Smearing bounds for a quantum plasma of four species

Point charges Z fill space on a rigid background of charge density −3/(4πr_s³), with Coulomb forces, in Hartree units. We bound the ground-state energy per particle, ε, at r_s = 0.02, 0.3, 0.8 and 4.

Species | Fixed share | Z | Mass | Statistics
A | 0.1 | 1 | 1 | Bose
B | 0.3 | 2 | 2 | Fermi, one flavour
C | 0.2 | 4 | 3 | Fermi, one flavour
D | 0.4 | 5 | 8 | Fermi, one flavour

Bounds are rounded outwards (lower ones down, upper ones up), and each species' trial energy is rounded up. Gaps come from the printed numbers.

Following Lieb and Narnhofer, smear each charge over a radius R, with a share Q(y) of it within yR. By Newton's theorem that lowers the repulsion, and with the self-energies Z²α/R added the electrostatic energy is positive. Here α = (1 + ∫₀¹Q²/y² dy)/2. The background costs ZβR²/(2r_s³) more, with β = ∫₀¹y² dQ. The best R = r_s∛(Zα/β) bounds the potential energy by −cZ^(5/3)/r_s, where c = (3/2)∛(α²β).

(a) The density ∝ y³(1 + 3y)(1 − y⁴) has Q = (385/514)y⁶ + (495/257)y⁷ − (231/514)y¹⁰ − (315/257)y¹¹, so Q²/y² = (148225/264196)y¹⁰ + (190575/66049)y¹¹ + (245025/66049)y¹² − (88935/132098)y¹⁴ − (235620/66049)y¹⁵ − (311850/66049)y¹⁶ + (53361/264196)y¹⁸ + (72765/66049)y¹⁹ + (99225/66049)y²⁰. Then 2α = 1 + 13475/264196 + 63525/264196 + 245025/858637 − 5929/132098 − 58905/264196 − 311850/1122833 + 53361/5019724 + 14553/264196 + 4725/66049 = 1296274595/1109359004, and β = 1155/2056 + 385/257 − 385/1028 − 3465/3341 = 17325/26728. So ∛(α/β) = 0.9660 and c ≤ 0.9073.

(b) The density ∝ y(1 + y²)(1 − y⁵) has Q = (99/85)y⁴ + (66/85)y⁶ − (44/85)y⁹ − (36/85)y¹¹, so Q²/y² = (9801/7225)y⁶ + (13068/7225)y⁸ + (4356/7225)y¹⁰ − (8712/7225)y¹¹ − (12936/7225)y¹³ − (4752/7225)y¹⁵ + (1936/7225)y¹⁶ + (3168/7225)y¹⁸ + (1296/7225)y²⁰. Then 2α = 1 + 9801/50575 + 1452/7225 + 396/7225 − 726/7225 − 924/7225 − 297/7225 + 1936/122825 + 3168/137275 + 432/50575 = 802065/653429, and β = 66/85 + 99/170 − 36/85 − 396/1105 = 15/26. So ∛(α/β) = 1.021 and c ≤ 0.9019.

(c) The density ∝ (1 − y³)² has Q = 3y³ − 3y⁶ + y⁹, so Q²/y² = 9y⁴ − 18y⁷ + 15y¹⁰ − 6y¹³ + y¹⁶. Then 2α = 1 + 9/5 − 9/4 + 15/11 − 3/7 + 1/17 = 40419/26180, and β = 9/5 − 9/4 + 9/11 = 81/220. So ∛(α/β) = 1.280 and c ≤ 0.9047.

The uniform ball has α = β = 3/5 and c = 9/10, the best of these. Here ⟨Z^(5/3)⟩ = 0.1 + 0.3 × 3.1748 + 0.2 × 10.079 + 0.4 × 14.620 = 8.9162, which one radius for all would raise to ∛(⟨Z²⟩²⟨Z⟩) = ∛(14.5² × 3.5) = 9.0282. Ideal Fermi seas bound the kinetic energy by (0.3 × 0.17049 + 0.2 × 0.086739 + 0.4 × 0.051634)/r_s² = 0.089148/r_s². From above, fermions take the best of a Fermi sea and a polarized determinant of Gaussians on a bcc lattice while bosons take a Bogoliubov state or a bcc crystal of Gaussians. The species are either mixed but independent, or apart in neutral domains, and the table has each one's energy per particle.

r_s | 0.02 | 0.3 | 0.8 | 4
ε ≥, uniform balls of one radius | −183.4 | −26.10 | −10.02 | −2.026
ε ≥, (a) | −181.7 | −25.98 | −9.98 | −2.017
ε ≥, (b) | −179.3 | −25.82 | −9.92 | −2.005
ε ≥, (c) | −180.5 | −25.90 | −9.95 | −2.012
ε ≥, uniform balls with R ∝ ∛Z | −178.4 | −25.76 | −9.90 | −2.001
A mixed | −2.8 (Bogoliubov) | −0.29 (Bogoliubov) | −0.12 (Bogoliubov) | −0.036 (crystal)
B mixed | 375.4 (sea) | −1.49 (sea) | −1.11 (crystal) | −0.317 (crystal)
C mixed | 39.0 (sea) | −13.35 (crystal) | −5.74 (crystal) | −1.276 (crystal)
D mixed | −227.4 (crystal) | −30.77 (crystal) | −12.33 (crystal) | −2.605 (crystal)
ε ≤, mixed | 29.2 | −15.45 | −6.42 | −1.395
A apart | −7.0 (Bogoliubov) | −0.82 (Bogoliubov) | −0.35 (Bogoliubov) | −0.082 (Bogoliubov)
B apart | 1289.6 (sea) | 0.03 (sea) | −1.46 (crystal) | −0.523 (crystal)
C apart | 289.2 (sea) | −19.59 (crystal) | −8.86 (crystal) | −2.040 (crystal)
D apart | −234.5 (sea) | −36.43 (crystal) | −14.71 (crystal) | −3.126 (crystal)
ε ≤, apart | 350.3 | −18.56 | −8.12 | −1.823
best gap/(0.9⟨Z^(5/3)⟩/r_s) | 52% | 27% | 18% | 8.9%

With each species in its own neutral domain, the kinetic bound becomes 0.24214/r_s², so ε ≥ 204.1 at r_s = 0.02. That exceeds the upper bound, so there they don't separate in that way.